Casimir bounds for Cr₆V₅ as an 11-site fragment of the body-centred cubic lattice

Sites 1, 2, 7, 8, 9, 10 are Cr³⁺ (s = 3/2); sites 3, 4, 5, 6, 11 are V⁴⁺ (s = 1/2). H = Σ J Sᵢ·Sⱼ over 14 bonds (model values, cm⁻¹):
J = 30 on 1–3, 1–5, 2–4, 2–6, 3–7, 4–10, 5–7, 6–10, 8–11, 9–11
J = 20 on 3–8, 4–9, 5–8, 6–9
Bound E₀, the lowest of its 131,072 energies, by splitting H into solvable pieces.

Bounds are rounded outwards (lower ones down, upper ones up). Gaps, the slack and its shares come from the printed numbers.

If H is a sum of pieces, E₀ is at least the sum of their lowest eigenvalues. S(A) sums the spins on the sites A, so S(A)² = Σ s(s+1) + 2Σ Sᵢ·Sⱼ. Two such spins of sizes a and b, coupled to c (written a ⊗ b → c), have S(A)·S(B) = [c(c+1) − a(a+1) − b(b+1)]/2. Images are under the 32 symmetries generated by (4 6), (2 10), (3 5) and (1 2)(3 4)(5 6)(7 10)(8 9).

Minimizing each bond, E₀ ≥ −10×30×(1/2)×(3/2 + 1) − 4×20×(1/2)×(3/2 + 1) = −475. That would need S₃·S(1,7,8) = −3×1.25 = −3.75, below its minimum −2.75.

A star is a site with some of its neighbours. A linear program shares the couplings among stars:
  20 S₃·S(1,7,8) ≥ −20×(1/2)×(9/2 + 1) = −55; likewise S₄·S(2,9,10), S₅·S(1,7,8) and S₆·S(2,9,10)
  10 S₃·S(1,7) ≥ −10×(1/2)×(3 + 1) = −20; likewise S₄·S(2,10), S₅·S(1,7) and S₆·S(2,10)
  30 S₁₁·S(8,9) ≥ −30×(1/2)×(3 + 1) = −60
Pairs in several pieces get their full J: 20 + 10 = 30 on 1–3 (and pairs equivalent by symmetry). So E₀ ≥ −4×55 − 4×20 − 60 = −360. Bicliques such as S(3,5)·S(1,7,8) gain nothing.

Any state's mean energy bounds E₀ from above. A collinear state with 3, 4, 5, 6, 11 down satisfies every bond and gives −10×22.5 − 4×15 = −285. In a coupled state Sᵢ acts as gᵢS(A) (projection theorem), with g = 1 at first. Joining A to B adds the energy K times the product S(A)·S(B), where K = Σ J gᵢgⱼ over the bonds between them:
  Align S(1,7,8) to 9/2: g = 1/3.
  Align S(2,9,10) to 9/2: g = 1/3.
  Align S(3,5) to 1: g = 1/2.
  Align S(4,6) to 1: g = 1/2.
  S(1,7,8) with S(3,5), 9/2 ⊗ 1 → 7/2: product (15.75 − 24.75 − 2)/2 = −5.5, K = 4×30×(1/3)×(1/2) + 2×20×(1/3)×(1/2) = 80/3, energy −440/3; g scales by (24.75 − 5.5)/15.75 = 11/9 and −2/9.
  S(2,9,10) with S(4,6), 9/2 ⊗ 1 → 7/2: product (15.75 − 24.75 − 2)/2 = −5.5, K = 4×30×(1/3)×(1/2) + 2×20×(1/3)×(1/2) = 80/3, energy −440/3; g scales by (24.75 − 5.5)/15.75 = 11/9 and −2/9.
  S(1,3,5,7,8) with S(2,4,6,9,10), 7/2 ⊗ 7/2 → 7: product (56 − 15.75 − 15.75)/2 = 12.25, K = 0, energy 0; g scales by 1/2 and 1/2.
  S(1…10) with S₁₁, 7 ⊗ 1/2 → 13/2: product (48.75 − 56 − 0.75)/2 = −4, K = 2×30×(11/54) = 110/9, energy −440/9.
So E₀ ≤ −2×440/3 − 440/9 = −3080/9, with S = 13/2.

method | certified E₀ | relative gap to −352.72
14 bonds | ≥ −475.00 | 35%
+ 29 stars | ≥ −360.00 | 2.1%
+ 8 bicliques | ≥ −360.00 | 2.1%
+ mixtures of S(A)², S(B)², S(A)·S(B) on pairs, ≤ 6 connected sites, stars or bicliques (<0.1 s) | ≥ −360.00 | 2.1%
SDP, ⟨O†O⟩ ≥ 0 for O linear in the spins (14 moments, <0.1 s) | ≥ −637.28 | 81%
SDP, O quadratic (187 moments, 0.2 s) | ≥ −353.02 | 0.085%
collinear | ≤ −285.00 | 19%
coupled | ≤ −342.22 | 3.0%
matrix-product state (18 multiplets kept, S = 13/2, 0.6 s) | ≤ −352.72 | 0

Uncertified ⟨Sᵢ·Sⱼ⟩, averaged over images, in the matrix-product state (coupled state in brackets): −0.96 (−0.92) on 1–3, −0.80 (−0.92) on 3–8, −0.99 (−0.81) on 8–11. The last split's slack, −352.72 + 360 = 7.28, divides among its pieces by how far their means in that state (from unrounded correlations) exceed their minima:
piece | mean | minimum | share with images
10 S₃·S(1,7) | −19.12 | −20 | 48%
20 S₃·S(1,7,8) | −54.26 | −55 | 41%
30 S₁₁·S(8,9) | −59.21 | −60 | 11%